Bounds on the magnetization curve of the spin-1/2 Heisenberg antiferromagnet on the rectangular lattice, J = (1/3, 1)

Spins 1/2 sit on the infinite rectangular lattice (a square lattice of coupled chains). Its 2D cell has one site (A), and A(1,0) is A shifted by (1,0) cells. Each cell's two bonds form two symmetry classes:
class 1, J₁ = 1/3: A–A(1,0) (making chains)
class 2, J₂ = 1: A–A(0,1) (making chains)
H = Σ J Sᵢ·Sⱼ − h Σ Sᶻᵢ counts each bond once, with ħ = 1. Bound the ground-state energy per site e at every h ≥ 0, and the field h* at which all spins become polarized.

Decimal bounds and ranges are rounded outwards (lower ends down, upper ends up). Gaps and the trial energy's size come from the rounded bounds.

Let c₁, c₂ be the mean of ⟨S·S⟩ over each class, and m that of ⟨Sᶻ⟩. Then e = (1/3)c₁ + c₂ − hm. A piece with total spin T has Tᶻ ≤ T, so any rising line under its levels, plotted against T, is an operator inequality in Tᶻ. Averaged over the piece's symmetry copies, it holds for these means in any state. S₁, S₂, … are a piece's spins as listed, and a sum of spins shares its letter with its quantum number.

The bond A–A(1,0) has levels −3/4, 1/4 at T = 0, 1, so c₁ ≥ max[−3/4, 2m − 3/4].
The bond A–A(0,1) likewise gives c₂ ≥ max[−3/4, 2m − 3/4].
(a) On the three-arm star {A, A(1,0), A(0,1), A(0,−1)}, K = S₂+S₃+S₄ and T = S₁+K give S₁·K = (1/2)T(T+1) − (1/2)K(K+1) − 3/8. Its lowest level for each T is −3/4, −5/4, 3/4 at T = 0, 1, 2, and Tᶻ averages to 4m. So
  c₁ + 2c₂ ≥ max[−5/4, 8m − 13/4].
(b) On the square {A, A(1,1), A(1,0), A(0,1)} (opposite corners first), K = S₁+S₂, L = S₃+S₄ and T = K+L give K·L = (1/2)T(T+1) − (1/2)L(L+1) − (1/2)K(K+1). Its lowest level for each T is −2, −1, 1 at T = 0, 1, 2, and Tᶻ averages to 4m. So
  2c₁ + 2c₂ ≥ max[−2, 4m − 2, 8m − 3].
(c) On the two-arm star {A, A(0,1), A(0,−1)}, K = S₂+S₃ and T = S₁+K give S₁·K = (1/2)T(T+1) − (1/2)K(K+1) − 3/8. Its lowest level for each T is −1, 1/2 at T = 1/2, 3/2, and Tᶻ averages to 3m. So
  2c₂ ≥ max[−1, (9/2)m − 7/4].

Minimizing e under these, with c₁ ≤ 1/4, c₂ ≤ 1/4 and |m| ≤ 1/2, gives a broken line:
h | optimal c₁, c₂ | optimal m | e ≥
0 to 2 | −1/4, −1/2 | 1/8 | −7/12 − (1/8)h
2 to 8/3 | −1/4, −1/4 | 1/4 | −1/3 − (1/4)h
above 8/3 | 1/4, 1/4 | 1/2 | 1/3 − (1/2)h
As e is concave in h, and its slope is at least −1/2, only the corners need proof, each by a positive combination of the inequalities:
  h = 0: e = (1/3)(c₁ + 2c₂) + (1/3)c₂ ≥ −5/12 − 1/6 = −7/12
  h = 2: e = (2/3)(c₂ − 2m) + (1/3)(c₁ + c₂ − 2m) ≥ −1/2 − 1/3 = −5/6
  h = 8/3: e = (1/3)(c₁ − 2m) + (c₂ − 2m) ≥ −1/4 − 3/4 = −1

Trial states give upper bounds. In the cone state the spins have an azimuth advancing by 180° and 180° per cell along the axes, and one polar angle θ. So e ≤ −(1/3) sin²θ + (1/3) cos²θ − (1/2)h cos θ, which is least at cos θ = (3/8)h, up to 1.
State 1 has all spins up: c₁ = 1/4, c₂ = 1/4 and m = 1/2, so e ≤ 1/3 − (1/2)h.

The pieces are added one at a time below. Gaps are relative to 0.333, the size of the trial energy at h = 0. The last column is what the inequalities allow once e is at most the trial energy, before that is rounded.
h | e ≥ from bonds | with (a) | with (b) | with (c) | e ≤ | gap | m over its saturated value
0 | −1.000 | −0.667 | −0.667 | −0.584 | −0.333 (cone) | 75% | ≤ 0.50
0.5 | −1.000 | −0.667 | −0.667 | −0.646 | −0.356 (cone) | 87% | ≤ 0.60
1 | −1.000 | −0.723 | −0.709 | −0.709 | −0.427 (cone) | 85% | ≤ 0.69
1.5 | −1.000 | −0.806 | −0.771 | −0.771 | −0.544 (cone) | 68% | ≤ 0.79
2 | −1.000 | −0.889 | −0.834 | −0.834 | −0.708 (cone) | 38% | 0.12 to 0.88
2.5 | −1.000 | −0.973 | −0.959 | −0.959 | −0.919 (cone) | 12% | 0.34 to 0.97

Above h = 8/3 the lower bound equals the polarized state's energy, so h* ≤ 8/3 < 2.667. The cone is lower than that state up to h = 8/3. So h* = 8/3 exactly.